Five particles on a line with contact forces, of masses 1, 1, 1, 2 and 1

In the 1D continuum (ħ = 1), five particles with masses 1, 1, 1, 2 and 1 have
H = p₁²/2 + p₂²/2 + p₃²/2 + p₄²/4 + p₅²/2 + δ(x₁₂) + δ(x₁₃) − 4δ(x₁₄) + δ(x₁₅) + δ(x₂₃) − 4δ(x₂₄) + δ(x₂₅) − 4δ(x₃₄) + δ(x₃₅) − 3δ(x₄₅).
E is the bottom of the spectrum at zero total momentum, with no exchange symmetry imposed. Here xᵢⱼ = xᵢ − xⱼ.

Final and intermediate bounds are rounded outwards (lower ones down, upper ones up). Percentage gaps come from the printed bounds.

1. Pairs. If the momentum k is conjugate to a separation x, the lowest level of ak² − gδ(x) is −g²/(4a). A sum of such terms is at least the sum of their minima, and repulsions can be dropped. If each particle splits its kinetic energy equally among its attractive pairs, they get a = 9/16, 9/16, 9/16, 9/16, and E ≥ −(3·16/(9/16) + 9/(9/16))/4 = −76/3 ≥ −25.34.

2. Local energy. The kinks of ψ = exp(−(1/6)(−3|x₁₂| − 3|x₁₃| + 16|x₁₄| − 3|x₁₅| − 3|x₂₃| + 16|x₂₄| − 3|x₂₅| + 16|x₃₄| − 3|x₃₅| + 12|x₄₅|)) cancel every δ. With the particles in a given order, ψ decays along each gap at a rate that sums the coefficients across it. Let Q = Σ (change of rate at a particle)²/(its mass). With rates in units of 1/6, Hψ/ψ = −(1/72)Q. Up to symmetry the orders are
12345: rates 7, 20, 39, 3; Q = 7² + 13² + 19² + 36²/2 + 3² = 1236
12354: rates 7, 20, 39, 60; Q = 7² + 13² + 19² + 21² + 60²/2 = 2820
12435: rates 7, 20, 16, 3; Q = 7² + 13² + 4²/2 + 13² + 3² = 404
12453: rates 7, 20, 16, 7; Q = 7² + 13² + 4²/2 + 9² + 7² = 356
12534: rates 7, 20, 35, 60; Q = 7² + 13² + 15² + 25² + 60²/2 = 2868
12543: rates 7, 20, 35, 7; Q = 7² + 13² + 15² + 28²/2 + 7² = 884
14235: rates 7, 35, 16, 3; Q = 7² + 28²/2 + 19² + 13² + 3² = 980
14253: rates 7, 35, 16, 7; Q = 7² + 28²/2 + 19² + 9² + 7² = 932
15234: rates 7, 16, 35, 60; Q = 7² + 9² + 19² + 25² + 60²/2 = 2916
41235: rates 60, 35, 16, 3; Q = 60²/2 + 25² + 19² + 13² + 3² = 2964
By Barta's inequality the worst order, 41235, gives E ≥ −(1/72)·2964 = −247/6 ≥ −41.17.

3. The same ψ as a trial state. An order's weight is its relative multiplicity (1 unless marked) over the product of its rates:
Σ weights = 1/16380 + 1/327600 + 1/6720 + 1/15680 + 1/294000 + 1/34300 + 1/11760 + 1/27440 + 1/235200 + 1/100800 ≤ 0.00044490,
Σ weights·Q = 1236/16380 + 2820/327600 + 404/6720 + 356/15680 + 2868/294000 + 884/34300 + 980/11760 + 932/27440 + 2916/235200 + 2964/100800 ≥ 0.36151,
so E ≤ −(1/72)·0.36151/0.00044490 ≤ −11.28.

Result: −25.34 ≤ E ≤ −11.28. Relative to the trial state's total binding, 11.28, the gaps are 125% (equal shares) and 265% (local energy). Orders equivalent to 41235 hold 2.2% of ψ², and those equivalent to 12435, with the largest weight, hold 33.4%.

The same argument bounds each pair of fragments. Their largest Q (0 for one without attraction) add up to one of these values, each shown for one split:
2345 and 1: 44²/2 + 22² + 16² + 6² = 1744
1235 and 4: 0
1234 and 5: 10² + 16² + 22² + 48²/2 = 1992
345 and 12: 28²/2 + 19² + 9² = 834
235 and 14: 16² + 16²/2 = 384
234 and 15: 13² + 19² + 32²/2 = 1042
123 and 45: 12²/2 + 12² = 216
So the break-up threshold is at least −(1/72)·1992 ≥ −27.67, which is too low for −11.28 to prove binding.

Second case. Five particles with masses 1, 1, 1, 1 and 2 have
H = p₁²/2 + p₂²/2 + p₃²/2 + p₄²/2 + p₅²/4 + δ(x₁₂) + δ(x₁₃) − 2δ(x₁₄) − 3δ(x₁₅) + δ(x₂₃) − 2δ(x₂₄) − 3δ(x₂₅) − 2δ(x₃₄) − 3δ(x₃₅) − 2δ(x₄₅).

1. Pairs. If each particle splits its kinetic energy equally among its attractive pairs, they get a = 3/8, 5/16, 3/8, 5/16, 3/8, 5/16, 3/16, and E ≥ −(3·4/(3/8) + 3·9/(5/16) + 4/(3/16))/4 = −524/15 ≥ −34.94.

2. Local energy. The kinks of ψ = exp(−(1/6)(−3|x₁₂| − 3|x₁₃| + 6|x₁₄| + 12|x₁₅| − 3|x₂₃| + 6|x₂₄| + 12|x₂₅| + 6|x₃₄| + 12|x₃₅| + 8|x₄₅|)) cancel every δ. With rates in units of 1/6, Hψ/ψ = −(1/72)Q. Up to symmetry the orders are
12345: rates 12, 30, 54, 44; Q = 12² + 18² + 24² + 10² + 44²/2 = 2112
12354: rates 12, 30, 54, 26; Q = 12² + 18² + 24² + 28²/2 + 26² = 2112
12435: rates 12, 30, 32, 44; Q = 12² + 18² + 2² + 12² + 44²/2 = 1584
12453: rates 12, 30, 32, 12; Q = 12² + 18² + 2² + 20²/2 + 12² = 816
12534: rates 12, 30, 26, 26; Q = 12² + 18² + 4²/2 + 26² = 1152
12543: rates 12, 30, 26, 12; Q = 12² + 18² + 4²/2 + 14² + 12² = 816
14235: rates 12, 26, 32, 44; Q = 12² + 14² + 6² + 12² + 44²/2 = 1488
14253: rates 12, 26, 32, 12; Q = 12² + 14² + 6² + 20²/2 + 12² = 720
15234: rates 12, 32, 26, 26; Q = 12² + 20²/2 + 6² + 26² = 1056
41235: rates 26, 26, 32, 44; Q = 26² + 6² + 12² + 44²/2 = 1824
By Barta's inequality a worst order, 12345, gives E ≥ −(1/72)·2112 = −88/3 ≥ −29.34.

3. The same ψ as a trial state.
Σ weights = 1/855360 + 1/505440 + 1/506880 + 1/138240 + 1/243360 + 1/112320 + 1/439296 + 1/119808 + 1/259584 + 1/951808 ≤ 0.000040893,
Σ weights·Q = 2112/855360 + 2112/505440 + 1584/506880 + 816/138240 + 1152/243360 + 816/112320 + 1488/439296 + 720/119808 + 1056/259584 + 1824/951808 ≥ 0.043055,
so E ≤ −(1/72)·0.043055/0.000040893 ≤ −14.62.

Result: −29.34 ≤ E ≤ −14.62. Relative to the trial state's total binding, 14.62, the gaps are 139% (equal shares) and 101% (local energy). Orders equivalent to 12345 hold 2.9% of ψ², and those equivalent to 12543, with the largest weight, hold 21.8%.

The same argument bounds each pair of fragments. Their largest Q (0 for one without attraction) add up to one of these values, each shown for one split:
2345 and 1: 15² + 21² + 4² + 32²/2 = 1194
1235 and 4: 6² + 12² + 18² + 36²/2 = 1152
1234 and 5: 6² + 12² + 18² = 504
345 and 12: 18² + 2² + 20²/2 = 528
235 and 14: 9² + 15² + 24²/2 + 6² + 6² = 666
234 and 15: 3² + 9² + 12² + 12² + 12²/2 = 450
123 and 45: 8² + 8²/2 = 96
So the break-up threshold is at least −(1/72)·1194 ≥ −16.59, which is too low for −14.62 to prove binding.

Third case. Five particles with masses 1, 1, 1, 1 and 2 have
H = p₁²/2 + p₂²/2 + p₃²/2 + p₄²/2 + p₅²/4 − δ(x₁₅) − δ(x₂₅) + δ(x₃₄) − 2δ(x₃₅) − 2δ(x₄₅).

1. Pairs. If each particle splits its kinetic energy equally among its attractive pairs, they get a = 9/16, 9/16, 9/16, 9/16, and E ≥ −(2/(9/16) + 2·4/(9/16))/4 = −40/9 ≥ −4.445.

2. Local energy. The kinks of ψ = exp(−(1/6)(4|x₁₅| + 4|x₂₅| − 3|x₃₄| + 8|x₃₅| + 8|x₄₅|)) cancel every δ. With rates in units of 1/6, Hψ/ψ = −(1/72)Q. Up to symmetry, with relative multiplicities marked ×, the orders are
12345 (×2): rates 4, 8, 13, 24; Q = 4² + 4² + 5² + 11² + 24²/2 = 466
12354 (×2): rates 4, 8, 13, 5; Q = 4² + 4² + 5² + 8²/2 + 5² = 114
12534 (×2): rates 4, 8, 16, 5; Q = 4² + 4² + 8²/2 + 11² + 5² = 210
13245 (×2): rates 4, 9, 13, 24; Q = 4² + 5² + 4² + 11² + 24²/2 = 466
13254 (×2): rates 4, 9, 13, 5; Q = 4² + 5² + 4² + 8²/2 + 5² = 114
13425 (×2): rates 4, 9, 20, 24; Q = 4² + 5² + 11² + 4² + 24²/2 = 466
13452 (×2): rates 4, 9, 20, 4; Q = 4² + 5² + 11² + 16²/2 + 4² = 306
13524 (×2): rates 4, 9, 9, 5; Q = 4² + 5² + 4² + 5² = 82
13542: rates 4, 9, 9, 4; Q = 4² + 5² + 5² + 4² = 82
15234 (×2): rates 4, 20, 16, 5; Q = 4² + 16²/2 + 4² + 11² + 5² = 306
15324 (×2): rates 4, 20, 9, 5; Q = 4² + 16²/2 + 11² + 4² + 5² = 306
31245 (×2): rates 5, 9, 13, 24; Q = 5² + 4² + 4² + 11² + 24²/2 = 466
31254 (×2): rates 5, 9, 13, 5; Q = 5² + 4² + 4² + 8²/2 + 5² = 114
31425 (×2): rates 5, 9, 20, 24; Q = 5² + 4² + 11² + 4² + 24²/2 = 466
31524: rates 5, 9, 9, 5; Q = 5² + 4² + 4² + 5² = 82
34125 (×2): rates 5, 16, 20, 24; Q = 5² + 11² + 4² + 4² + 24²/2 = 466
By Barta's inequality a worst order, 12345, gives E ≥ −(1/72)·466 = −233/36 ≥ −6.473.

3. The same ψ as a trial state.
Σ weights = 2/9984 + 2/2080 + 2/2560 + 2/11232 + 2/2340 + 2/17280 + 2/2880 + 2/1620 + 1/1296 + 2/6400 + 2/3600 + 2/14040 + 2/2925 + 2/21600 + 1/2025 + 2/38400 = 0.008125,
Σ weights·Q = 932/9984 + 228/2080 + 420/2560 + 932/11232 + 228/2340 + 932/17280 + 612/2880 + 164/1620 + 82/1296 + 612/6400 + 612/3600 + 932/14040 + 228/2925 + 932/21600 + 82/2025 + 932/38400 ≥ 1.4962,
so E ≤ −(1/72)·1.4962/0.008125 = −7481/2925 ≤ −2.557.

Result: −4.445 ≤ E ≤ −2.557. Relative to the trial state's total binding, 2.557, the gaps are 73.8% (equal shares) and 153% (local energy). Orders equivalent to 12345 hold 2.5% of ψ², and those equivalent to 13524, with the largest weight, hold 15.2%.

The same argument bounds each pair of fragments. Their largest Q (0 for one without attraction) add up to one of these values, each shown for one split:
2345 and 1: 4² + 5² + 11² + 20²/2 = 362
1245 and 3: 4² + 4² + 8² + 16²/2 = 224
1234 and 5: 0
345 and 12: 5² + 11² + 16²/2 = 274
245 and 13: 4² + 8² + 12²/2 = 152
234 and 15: 4² + 4²/2 = 24
125 and 34: 4² + 4² + 8²/2 = 64
124 and 35: 8² + 8²/2 = 96
So the break-up threshold is at least −(1/72)·362 ≥ −5.028, which is too low for −2.557 to prove binding.